Weighted clusters for the SU(4) Heisenberg model on the rhombohedral lattice, J = (1, 0.4)

SU(4) spins, each with four colours, sit on the infinite rhombohedral lattice (triangular layers in ABC stacking). Its 3D cell has one site (A), and A(1,−1,0) is A shifted by (1,−1,0) cells. Each cell's six bonds form two symmetry classes:
class 1, J₁ = 1: A–A(1,−1,0), A–A(1,0,1), A–A(0,1,1) (in a layer, making sheets)
class 2, J₂ = 0.4: A–A(1,0,0), A–A(0,1,0), A–A(0,0,1) (between layers, making a connected net)
H = Σ J Pᵢⱼ counts each bond once. Pᵢⱼ swaps two sites' colours. Bound the ground-state energy per site, e.

Bounds are rounded outwards (lower ones down, upper ones up). Gaps and percentages come from the printed numbers.

Let p₁, p₂ be the means of ⟨P⟩ over each class. Then e = 3p₁ + 1.2 p₂. The contents of Young diagrams with at most four rows show 6p₁ ≥ −3 on a six-arm star (A, A(1,−1,0), A(−1,1,0), A(1,0,1), A(−1,0,−1), A(0,1,1), A(0,−1,−1)) and 6p₁ + 6p₂ ≥ −3 on a twelve-arm star. Multiplying by 0.3 and 0.2 and summing gives e ≥ −1.5000.

Any state bounds e from above. These repeat a unit along the given cell vectors, perhaps with commuting or disjoint gates on top, so that interval arithmetic can evaluate them on the infinite lattice.
optimized unit | repeated by | e ≤
four unentangled spins | (1,1,1) (1,−1,1) (1,−1,−1) | 10⁻⁶
two 8-site clusters | (3,−1,0) (1,−2,1) (0,2,2) | −0.5638
two 8-site clusters joined by eight 2-site gates | (3,−1,0) (1,−2,1) (0,2,2) | −0.5640

For Anderson's cluster bound, spread one cell's total couplings, 3 for p₁ and 1.2 for p₂, over the matching terms in a cluster, to make an operator W. Averaged over its symmetry copies, ⟨W⟩ = e in the ground state, so e ≥ λ for its lowest eigenvalue λ. The weights can be tuned, and other terms added with weights that cancel over equivalent places, since neither changes that average. These are five of 38 clusters tried with tuned weights, each the best trade-off of bound and simplicity in its size range, except IV, picked as a weaker contrast:
I, a triangle with two of its 22 neighbours: A, A(1,0,0), A(0,0,−1), A(0,1,0), A(1,−1,−1)
II, a class-1 bond with five of its 18 neighbours: A, A(1,−1,0), A(−1,1,0), A(1,0,0), A(0,−1,0), A(1,0,1), A(0,−1,−1)
III, a triangle with five of its 22 neighbours: A, A(1,0,0), A(0,0,−1), A(0,1,0), A(1,−1,0), A(0,−1,−1), A(1,0,1), A(−1,0,−1)
IV, a tetrahedron with three of its 24 neighbours and one further site: A, A(1,0,0), A(0,1,0), A(0,0,−1), A(1,1,0), A(1,0,−1), A(0,1,−1), A(1,1,−1)
V, a tetrahedron with six of its 24 neighbours: A, A(1,0,0), A(0,1,0), A(0,0,−1), A(1,−1,0), A(−1,1,0), A(1,0,1), A(−1,0,−1), A(0,1,1), A(0,−1,−1)

The table has certified lower bounds on e, with the number of free weights in brackets. The gap is from a row's best bound to the best trial state's energy, relative to 1.6140, that state's depth below the infinite-temperature energy 1.05.
cluster | sites | bonds by class | equal weights | tuned weights | added pair terms | added three-site terms | gap | seconds
I | 5 | 5+3 | −3.1101 | −2.7798 (3) | none free | −2.7798 (5) | 137% | 0.2
II | 7 | 6+6 | −2.4702 | −2.1469 (5) | −2.1450 (6) | −2.1369 (12) | 97% | 0.6
III | 8 | 10+7 | −2.5353 | −2.0167 (8) | −2.0091 (10) | −1.9387 (27) | 85% | 2
IV | 8 | 6+12 | −3.4672 | −2.9042 (1) | none free | −2.8989 (2) | 145% | 0.6
V | 10 | 15+9 | −1.9959 | −1.4359 (4) | none free | not run | 54% | 5
On V, tuned weights close 39% of the gap from −1.9959 and added pair terms none. The 7 sites of II beat the 8 of IV by 0.762.

Number the sites of V from 1 to 10. Each row's terms share its weight evenly.
for | terms | equal weight | mean in a ground state of that W | tuned weight
p₁ | 1–5, 1–6, 1–7, 1–8, 1–9, 1–10 | 1.2 | −0.434 | 2.966
p₁ | 2–3, 2–4, 3–4 | 0.6 | −0.657 | 0.024
p₁ | 5–7, 6–9, 8–10 | 0.6 | −0.823 | 0.007
p₁ | 5–10, 6–8, 7–9 | 0.6 | −0.525 | 0.003
p₂ | 1–2, 1–3, 1–4 | 0.4 | −0.090 | 1.175
p₂ | 2–5, 2–7, 3–6, 3–9, 4–8, 4–10 | 0.8 | −0.295 | 0.025
Equal weights let p₁ be −0.823 on 5–7 but −0.434 on the equivalent 1–5. Tuning gives these two terms the weights 0.0023 and 0.49, and both means become −0.419 in a mixture of the tuned W's lowest states. For the Young diagrams [4,4,1,1], [3,3,3,1], [5,3,1,1], [4,3,2,1], [6,2,1,1], W's lowest levels are −1.4361, −1.4357, −1.4349, −1.4345, −1.4263, and no other sector goes below the least of them. With these rounded weights, interval Cholesky factorization proves W ≥ −1.4361, so e ≥ −1.4361. The table's −1.4359 comes from a separate certificate, with the weights tuned to seven decimals.

The best lower bound is the table's entry for V with tuned weights, whose certificate isn't printed. So −1.4359 ≤ e ≤ −0.5640, which is 0.5640 to 1.4359 below the unentangled state's 0.
uncertified mean | optimum of cluster V | best trial state | difference × coefficient in e
p₁ | −0.4189 | −0.2878 | 0.3933
p₂ | −0.1492 | 0.2495 | 0.4784
The last column adds up to 0.8717, which differs from cluster V's gap of 0.8719 owing to rounding.

Retuning cluster III, without added terms, at other values of J₂ gives these bounds, beside its uncertified means:
J₂ | e ≥ | p₁ | p₂
−0.2 | −2.2984 | −0.70 | 0.32
0 | −2.1177 | −0.71 | 0.25
0.2 | −2.0264 | −0.69 | 0.08
0.6 | −2.0995 | −0.56 | −0.24
0.8 | −2.3272 | −0.36 | −0.53
1.2 | −3.0314 | −0.25 | −0.63
Used as a trial state at another J₂, the original ground state has energy e + (3p₂)(J₂ − 0.4), which can't be below that row's bound. Since e ≤ −0.5640, J₂ = −0.2 gives p₂ ≤ (−2.2984 + 0.5640)/(−1.8) ≤ 0.964.